Lowest level of a T-shaped junction of two quantum wells with 150 meV barriers

In this cross-section the outer rectangles reach to infinity. The inner column is 4 nm wide, and the inner row is 8 nm high.

 1   2   3
[4] [5] [6]
 7  [8]  9

Brackets mark the well material, with V = 0 and effective mass m = 0.067. Elsewhere V = 150 meV and m = 0.084. Bound the lowest level E of −∇·c∇ + V in the plane, where c = (38.1/m) meV·nm², and its binding energy below the continuum of the quantum wells. Where is the coarse lower bound's slack?

Bounds, including those on the binding energy, are rounded outwards (lower ones down, upper ones up). Gaps and binding energies come from the printed bounds.

In meV and nm, c = 568.7 in the well and 453.6 outside. Motion along any one column or row costs at least that line's one-dimensional lowest level ε.

line | well widths | ε ≥
column 1, 4, 7 | 8 nm | 36.1
column 2, 5, 8 | unbounded | 0
column 3, 6, 9 | 8 nm | 36.1
row 1, 2, 3 | no well | 150
row 4, 5, 6 | unbounded | 0
row 7, 8, 9 | 4 nm | 75.2

The outermost lines put the continuum's edge between 36.1231 and 36.1232. With ε as the potential along the other axis, and the smaller c throughout, the adiabatic bound is E ≥ 27.9 by columns and 28.8 by rows. Hard walls around an 8 nm strip give E ≤ 568.7×π²/64 ≤ 87.8, too high to show binding.

Hersch's method gives each shared border its own number p, and adds p∫ψ² over that border to the energy on one side and −p∫ψ² on the other, which changes nothing in total. Each rectangle then separates into intervals with these Robin coefficients at their ends (c∂ψ/∂n + pψ = 0), and E is at least the lowest rectangle's level. The table gives each interval's two coefficients and its ground state, with rounded constants and coordinates measured within the rectangle, and adds up the exact levels, each rounded down.

rectangle | x ends: ground state | y ends: ground state | level ≥
1 | (open, −15): exp(0.0331x) | (−225, open): exp(−0.496y) | 150 − 0.5 − 111.7 = 37.8
2 | (15, 15): cos(0.127x − 0.25) | (−235, open): exp(−0.518y) | 150 + 7.3 − 121.8 = 35.5
3 | (−15, open): exp(−0.0331x) | (−225, open): exp(−0.496y) | 150 − 0.5 − 111.7 = 37.8
4 | (open, −20): exp(0.0352x) | (205, 225): sin(0.248(8−y) + 0.56) | −0.8 + 34.8 = 34.0
5 | (20, 20): cos(0.131x − 0.26) | (75, 235): sin(0.208(8−y) + 0.47) | 9.7 + 24.7 = 34.4
6 | (−20, open): exp(−0.0352x) | (205, 225): sin(0.248(8−y) + 0.56) | −0.8 + 34.8 = 34.0
7 | (open, −100): exp(0.220x) | (open, −205): exp(0.452y) | 150 − 22.1 − 92.7 = 35.2
8 | (100, 100): cos(0.280x − 0.56) | (open, −75): exp(0.132y) | 44.6 − 9.9 = 34.7
9 | (−100, open): exp(−0.220x) | (open, −205): exp(0.452y) | 150 − 22.1 − 92.7 = 35.2

Hence E ≥ 34.0, set by rectangles 4 and 6. Subdividing tightens this. Each row below uses the optimal p on its grid for the lower bound, and Rayleigh–Ritz with piecewise biquadratic functions for the upper one. Those end in exponential tails.

parts per inner side | per open side | numbers p | lower | upper | gap/binding | time
1 | 1 | 12 | 34.41 | 37.18 | 362% | 6 ms
2 | 2 | 60 | 35.24 | 35.64 | 52% | 10 ms
4 | 4 | 264 | 35.335 | 35.371 | 4.7% | 30 ms
8 | 8 | 1104 | 35.3517 | 35.3594 | 1.0% | 0.1 s
16 | 17 | 4900 | 35.3564 | 35.3582 | 0.24% | 0.4 s

It binds by 0.7649 to 0.7668 meV (the table divides by the first), where the adiabatic bound allows 7.4 and the certificate 2.2.

With undivided rectangles, the best p makes all 9 levels equal, and their Lagrange multipliers act as probabilities. On the best trial state the 9 inequalities have a total slack of 35.3582 − 34.41 ≈ 0.95. The shares, uncertified, are:

rectangle | multiplier | trial probability | slack
4, 6 (each) | 37.7% | 38.8% | 4.4%
5 | 11.1% | 11.5% | 11.3%
7, 9 (each) | 2.3% | 2.3% | 32.2%
8 | 5.0% | 2.1% | 15.2%
1, 3 (each) | 1.8% | 1.8% | 0.1%
2 | 0.3% | 0.5% | <0.1%
sum as rounded | 100.0% | 99.9% | 99.9%